Ground state of 6 logarithmic charges on the interval (−1, 3) beside 3 fixed charges

6 classical unit charges move on the interval (−1, 3), with the pair energy −ln|x − x′|. Each also has the energy U(x) = −(1/2) ln|x + 1| − (3/2) ln|x| − 2 ln|x − 3|, from a charge 1/2 fixed at −1, a charge 3/2 fixed at 0 and a charge 2 fixed at 3. Find the lowest energy E₀, and how many charges lie on each side of 0.

Bounds, including the cost of any other n, are rounded outwards (lower ones down, upper ones up). Gaps come from the printed bounds.

With the order fixed, and the number n of charges left of 0, every term is convex, so the energy lies above its tangent plane and a stationary point is that sector's minimum. Following Stieltjes, let y = Π(x − x_i). The force on x_i from the other mobile charges is y″/(2y′), and must equal U′ = −(1/2)/(x + 1) − (3/2)/x − 2/(x − 3). So (x³ − 2x² − 3x)y″ + (8x² − 5x − 9)y′ vanishes at all 6 zeros of y, and is a multiple of y. The leading power fixes the factor as 78x + λ, with λ still free.

Moving 78xy to the left leaves a tridiagonal eigenvalue problem for λ:
1 ↦ −78x
x ↦ −70x² − 5x − 9
x² ↦ −60x³ − 14x² − 24x
x³ ↦ −48x⁴ − 27x³ − 45x²
x⁴ ↦ −34x⁵ − 44x⁴ − 72x³
x⁵ ↦ −18x⁶ − 65x⁵ − 105x⁴
x⁶ ↦ −90x⁶ − 144x⁵
The leading minors of λ minus this matrix, by the three-term recursion, are
λ
λ² + 5λ − 702
λ³ + 19λ² − 2312λ − 9828
λ⁴ + 46λ³ − 4499λ² − 85752λ + 1630044
λ⁵ + 90λ⁴ − 5931λ³ − 349372λ² + 5847228λ + 105687504
λ⁶ + 155λ⁵ − 3651λ⁴ − 899107λ³ − 800522λ² + 791891964λ + 1050430680
λ⁷ + 245λ⁶ + 7707λ⁵ − 1460977λ⁴ − 66347000λ³ + 1625417208λ² + 57164692464λ − 179403249168

The last has 7 real roots. Each gives a y with a different n, as isolating its zeros in interval arithmetic shows, so every sector is covered. Σx and E use the unrounded zeros.
λ | Σx | zeros | n | E, at least
−153.042 | −3.502 | −0.976, −0.877, −0.714, −0.511, −0.302, −0.122 | 6 | 11.4191
−104.475 | −0.804 | −0.97, −0.846, −0.645, −0.404, −0.172, 2.233 | 5 | −0.2831
−62.782 | 1.512 | −0.961, −0.804, −0.55, −0.257, 1.669, 2.416 | 4 | −7.9041
−27.586 | 3.467 | −0.949, −0.742, −0.408, 1.157, 1.901, 2.508 | 3 | −12.0384
2.926 | 5.163 | −0.931, −0.638, 0.729, 1.401, 2.035, 2.566 | 2 | −13.125799
33.138 | 6.841 | −0.889, 0.435, 0.979, 1.57, 2.135, 2.611 | 1 | −11.2757
66.82 | 8.712 | 0.271, 0.677, 1.178, 1.713, 2.223, 2.65 | 0 | −6.0404
Each sector attains its E, so −13.125799 ≤ E₀ ≤ −13.125798, with n = 2. Any other n costs at least 1.0 more. For n = 2, y ≈ x⁶ − 5.163x⁵ + 6.079x⁴ + 5.351x³ − 9.963x² − 1.031x + 3.170.

Cluster bounds, for comparison. Averaging over all subsets of m charges, E is 30/(m(m − 1)) times the mean energy of a subset in the weaker field tU, with t = (m − 1)/5. The same equation gives a subset's minimum. The last column is the gap per pair, relative to the unit coupling.
m | t | best positions | minimum | factor | lower bound | gap
2 | 1/5 | −0.871, 2.192 | −1.680804 | 15 | −25.213 | 81%
3 | 2/5 | −0.882, 1.076, 2.412 | −3.79851 | 5 | −18.993 | 39%
4 | 3/5 | −0.886, 0.696, 1.665, 2.513 | −6.16433 | 5/2 | −15.411 | 15%
5 | 4/5 | −0.931, −0.587, 0.966, 1.81, 2.512 | −9.48960 | 3/2 | −14.235 | 7.4%